Random isotopes in a harmonic honeycomb lattice with second neighbours: the zero-point energy

Atoms of mass 1 on the infinite honeycomb lattice with second neighbours (short bonds to first and long bonds to second neighbours) have one displacement x each. A site has 3 short bonds and 6 long bonds. A bond costs ½K(x_i − x_j)², with K = 4 (short) and 1 (long). Independently, with probability 1/2, each atom has its mass multiplied by 1/4.
Bound the quantum ground-state energy per atom, e, with ħ = 1.

Bounds and ranges, including those in percent, are rounded outwards (lower ends down, upper ends up). Gaps and other percentages come from the printed bounds.

Let ξ = 1 or 4 be the factor on an atom's inverse mass, so that ξ_k = ⟨ξᵏ⟩ = 5/2, 17/2, 65/2, 257/2. With D the force-constant matrix in mass-weighted coordinates, e = ½ tr √D per atom. This is 2.05468 to 2.05472 if every ξ = 1, and 4.10936 to 4.10943 if every ξ = 4. It is jointly concave in the ξ's and, as a trace norm, jointly convex in their square roots. By Jensen's inequality, the uniform crystal with ξ = 5/2 gives e ≤ 3.2488, and that with ξ = 9/4 = ⟨√ξ⟩² gives e ≥ 3.0820. The latter is also the energy of two pure domains, up to rounding.

At most μ₀ = 1 mode per atom can have ω > 0. The moments μ_k = tr Dᵏ per atom are sums over closed walks on the atoms. Staying has the weight 18/m, and stepping along a bond −K/m. Using one atom j times brings a factor ξ_j:
μ₁ = 18ξ₁ = 45
μ₂ = 324ξ₂ + 54ξ₁² = 6183/2
μ₃ = 5832ξ₃ + 2916ξ₁ξ₂ − 300ξ₁³ = 493635/2
μ₄ = 104976ξ₄ + 69984ξ₁ξ₃ + 35766ξ₂² − 17316ξ₁²ξ₂ + 1752ξ₁⁴ = 41816469/2

Now 2e sums ω over the modes, and μ_k sums ω²ᵏ. By Hölder's inequality, e ≤ ½√(μ₀μ₁) ≤ 3.3542 and e ≥ ½√(μ₁³/μ₂) ≥ 2.7145. Polynomials that are nonnegative for ω ≥ 0 and have no odd power beyond ω, summed over the modes, do better:
(ω − 4)²(ω − 9)²(ω² + 26ω + 205) = ω⁶ − 230ω⁴ + 26365ω² − 158184ω + 265680 ≥ 0, so 316368e ≤ 265680μ₀ + 26365μ₁ − 230μ₂ + μ₃, or e ≤ 3.1226.
ω(ω − 5)²(ω − 9)²(241ω³ + 6748ω² + 66901ω + 246960) = 241ω⁸ − 53117ω⁶ + 4204351ω⁴ − 175695075ω² + 500094000ω ≥ 0, so 1000188000e ≥ 175695075μ₁ − 4204351μ₂ + 53117μ₃ − 241μ₄, or e ≥ 2.9792.

Such polynomials with n double roots need the moments up to μ_2n, and the best roots are Gauss nodes. The moments are exact, from an expansion in the fluctuations of ξ with the listed number of terms.
n | μ_2n/μ_(2n−1) | terms | e ≥ | e ≤ | gap/upper bound | seconds from n − 1 to n
2 | 84.7 | 905 | 2.993 | 3.122 | 4.1% | 0.003
3 | 89.1 | 9576 | 3.057 | 3.102 | 1.5% | 0.01
4 | 91.3 | 91228 | 3.0720 | 3.0948 | 0.74% | 0.1
5 | 92.8 | 826412 | 3.0798 | 3.0920 | 0.39% | 1
The moments haven't caught up with the lower bound from uniform crystals, and 3.0820 ≤ e ≤ 3.0920.

The random mixture lies at most 0.33% above two pure domains. At other probabilities, with n = 4 or the domains for the lower bound:
probability | μ₁ | μ₂ | e ≥ | e ≤ | excess over domains
0.1 | 23.4 | 901.26 | 2.2601 (domains) | 2.2681 | at most 0.36%
0.25 | 31.5 | 1704.375 | 2.5683 (domains) | 2.5791 | at most 0.42%
0.75 | 58.5 | 4539.375 | 3.5956 (domains) | 3.6057 | at most 0.28%
0.9 | 66.6 | 5437.26 | 3.9038 (domains) | 3.9100 | at most 0.16%